A two-electron CdTe quantum dot in a magnetic field

Two electrons move in a continuous plane with ħω₀ = 2 meV of parabolic confinement and a perpendicular field of 3 T. CdTe is modelled by one band with m* = 0.096, dielectric constant 10.2 and |g*| = 1.6, taking 1 hartree = 27211.4 meV and μ_B = 0.057884 meV/T as exact. Is the ground state a singlet or a triplet?

Bounds on ε, on energies and on the fields at which levels change order are rounded outwards (lower ones down, upper ones up). Percentages come from the printed bounds.

In meV, ½ħω_c = 0.057884 × 3/0.096 = 1.808875, ħω = √(2² + 1.808875²) = 2.696670, and the effective hartree is 27211.4 × 0.096/10.2² = 25.10856. So the relative motion is p² + r²/4 + λ/r with λ = √(25.10856/2.696670) = 3.051385. If λ/r raises its lowest level of angular momentum m by ε, the energy is 2.696670(2 + m + ε) − 1.808875m, less 1.6 × 0.057884 × 3 = 0.277843 for the triplets of odd m. Only m ≥ 0 can win.

In the free state, Bazley gives ε ≥ min(λ/⟨r⟩, 2), and first order ε ≤ λ⟨r⟩/(2m + 1). The tangent 1/r ≥ 3/2a − r²/2a³ leaves an oscillator.
m | ⟨r⟩ | Bazley | a | tangent | first order
0 | √(π/2) | 2.000 | 2 | 2.2885 + 1(√0.2372 − 1), so 1.775 | 3.825
1 | (3/2)√(π/2) | 1.623 | 2.3 | 1.99003 + 2(√0.49842 − 1), so 1.402 | 1.913
2 | (15/8)√(π/2) | 1.298 | 2.7 | 1.6952 + 3(√0.6899 − 1), so 1.187 | 1.435

Now let f be that state times n powers of r. Rayleigh–Ritz gives upper bounds, and the inner projection λ/r ≥ λ|g⟩⟨g|r|g⟩⁻¹⟨g|, on the functions g = (free Hamiltonian − energy)f, gives lower ones.
m | at λ = 0 | simple bounds | n = 8
0 | 5.393 | [10.786, 15.709] | [11.72188, 11.72189]
1 | 6.003 | [10.379, 11.163] | [10.51134, 10.51135]
2 | 7.169 | [10.669, 11.039] | [10.78841, 10.78842]
The tangent at a = 3 puts m = 3 above 10.596 even with the Zeeman term, and rises by about 0.56 for each further m. So the ground state is the m = 1 triplet, with the m = 2 singlet 0.27706 to 0.27708 meV higher. Of the listed m, the simple bounds would leave m = 0, 1 and 2 open.

The first five m have these energies at other fields, where a higher m may lie lower.
B (T) | ħω | λ | m = 0 | m = 1 | m = 2 | m = 3 | m = 4
0 | √(4 + 0²) = 2.000 | 3.543 | [9.224, 9.225] | [9.814, 9.815] | [11.087, 11.088] | [12.648, 12.649] | [14.350, 14.351]
0.75 | √(4 + 0.45222²) = 2.0505 | 3.499 | [9.410, 9.411] | [9.497, 9.498] | [10.426, 10.427] | [11.509, 11.510] | [12.875, 12.876]
1.5 | √(4 + 0.9044²) = 2.195 | 3.382 | [9.936, 9.937] | [9.560, 9.561] | [10.215, 10.216] | [10.902, 10.903] | [12.018, 12.019]
4.5 | √(4 + 2.713²) = 3.371 | 2.729 | [14.037, 14.038] | [12.083, 12.084] | [12.129, 12.130] | [11.770, 11.771] | [12.445, 12.446]
6 | √(4 + 3.6178²) = 4.1338 | 2.465 | [16.572, 16.573] | [13.935, 13.936] | [13.834, 13.835] | [13.119, 13.120] | [13.743, 13.744]
9 | √(4 + 5.4266²) = 5.7834 | 2.084 | [21.827, 21.828] | [17.945, 17.946] | [17.686, 17.687] | [16.391, 16.392] | [17.044, 17.045]

These selected pairs of levels provably change order:
m | n | between (T) | width/upper end | time
0 and 1 | 2 | 0.56 and 2.63 | 79% | 0.31 s
0 and 1 | 3 | 0.8847 and 0.8908 | 0.68% | 0.32 s
0 and 1 | 4 | 0.88722 and 0.88725 | 0.0034% | 0.28 s
0 and 1 | 6 | 0.88722 and 0.88723 | 0.0011% | 0.24 s
1 and 3 | 8 | 3.74170 and 3.74171 | 0.00027% | 0.30 s
1 and 2 | 8 | 4.89835 and 4.89836 | 0.00020% | 0.31 s